A rotor, row by row in Fourier space

(a) A particle on a ring has H = p² + V on 2π-periodic functions, with p = −i d/dθ and V = −6 cos θ − 2 cos 2θ. Enclose its lowest energy E₀.
(b) As in (a), with V = −6 cos θ − 4 cos 2θ.

Bounds are rounded outwards (lower ones down, upper ones up). Gaps and percentages come from the rounded numbers as printed.

(a) On e^(inθ), H has the diagonal dₙ = n², with −3 at distance 1 and −1 at distance 2. For weights wₙ > 0, 2|ab| ≤ ta² + b²/t with t = wₘ/wₙ on each link shows that H ≥ E if (dₙ − E)wₙ ≥ Σ|Hₙₘ|wₘ, summed over m ≠ n, in every row. Start from w = 1 and raise the weights to the least integers that work.

For E = −6 the weights are 2, 3, 5, 6, 5, 3, 2 at n = −3, …, 3, and by symmetry half the rows suffice:
  n = 0: 6·6 = 36 ≥ 3(5 + 5) + (3 + 3) = 36
  n = 1: 7·5 = 35 ≥ 3(6 + 3) + (5 + 2) = 34
  n = 2: 10·3 = 30 ≥ 3(5 + 2) + (6 + 1) = 28
  n = 3: 15·2 = 30 ≥ 3(3 + 1) + (5 + 1) = 18
Further out w = 1, the left side is at least 22 and the right at most 13. So E₀ ≥ −6.

For E = −28/5 the weights are 3, 8, 15, 19, 15, 8, 3 at n = −3, …, 3, and by symmetry half the rows suffice:
  n = 0: (28/5)·19 = 532/5 ≥ 3(15 + 15) + (8 + 8) = 106
  n = 1: (33/5)·15 = 99 ≥ 3(19 + 8) + (15 + 3) = 99
  n = 2: (48/5)·8 = 384/5 ≥ 3(15 + 3) + (19 + 1) = 74
  n = 3: (73/5)·3 = 219/5 ≥ 3(8 + 1) + (15 + 1) = 43
Further out w = 1, the left side is at least 108/5 and the right at most 21. So E₀ ≥ −28/5 = −5.6.

The amplitudes 1, 2, 6, 11, 14, 11, 6, 2, 1 from n = −4 give E₀ ≤ [16 + 36 + 144 + 121 + 121 + 144 + 36 + 16 − 6(2 + 12 + 66 + 154 + 154 + 66 + 12 + 2) − 2(6 + 22 + 84 + 121 + 84 + 22 + 6)]/(1 + 4 + 36 + 121 + 196 + 121 + 36 + 4 + 1) = −358/65 < −5.507.

So −5.600 ≤ E₀ ≤ −5.507, a gap of 3.8% of the zero-point energy (2.47). Numerically (uncertified) E₀ ≈ −5.5311. On the same scale the lower bounds −6.000 and −5.600 miss it by 19% and 2.8%, and the upper by 0.98%.

(b) On e^(inθ), H has the diagonal dₙ = n², with −3 at distance 1 and −2 at distance 2.

For E = −15/2 the weights are 2, 4, 6, 7, 6, 4, 2 at n = −3, …, 3, and by symmetry half the rows suffice:
  n = 0: (15/2)·7 = 105/2 ≥ 3(6 + 6) + 2(4 + 4) = 52
  n = 1: (17/2)·6 = 51 ≥ 3(7 + 4) + 2(6 + 2) = 49
  n = 2: (23/2)·4 = 46 ≥ 3(6 + 2) + 2(7 + 1) = 40
  n = 3: (33/2)·2 = 33 ≥ 3(4 + 1) + 2(6 + 1) = 29
Further out w = 1, the left side is at least 47/2 and the right at most 19. So E₀ ≥ −15/2 = −7.5.

For E = −7 the weights are 3, 6, 12, 20, 24, 20, 12, 6, 3 at n = −4, …, 4, and by symmetry half the rows suffice:
  n = 0: 7·24 = 168 ≥ 3(20 + 20) + 2(12 + 12) = 168
  n = 1: 8·20 = 160 ≥ 3(24 + 12) + 2(20 + 6) = 160
  n = 2: 11·12 = 132 ≥ 3(20 + 6) + 2(24 + 3) = 132
  n = 3: 16·6 = 96 ≥ 3(12 + 3) + 2(20 + 1) = 87
  n = 4: 23·3 = 69 ≥ 3(6 + 1) + 2(12 + 1) = 47
Further out w = 1, the left side is at least 32 and the right at most 26. So E₀ ≥ −7.

The amplitudes 1, 2, 5, 9, 11, 9, 5, 2, 1 from n = −4 give E₀ ≤ [16 + 36 + 100 + 81 + 81 + 100 + 36 + 16 − 6(2 + 10 + 45 + 99 + 99 + 45 + 10 + 2) − 4(5 + 18 + 55 + 81 + 55 + 18 + 5)]/(1 + 4 + 25 + 81 + 121 + 81 + 25 + 4 + 1) = −2354/343 < −6.862.

So −7.000 ≤ E₀ ≤ −6.862, a gap of 4.4% of the zero-point energy (3.11). Numerically (uncertified) E₀ ≈ −6.8929. On the same scale the lower bounds −7.500 and −7.000 miss it by 20% and 3.4%, and the upper by 0.99%.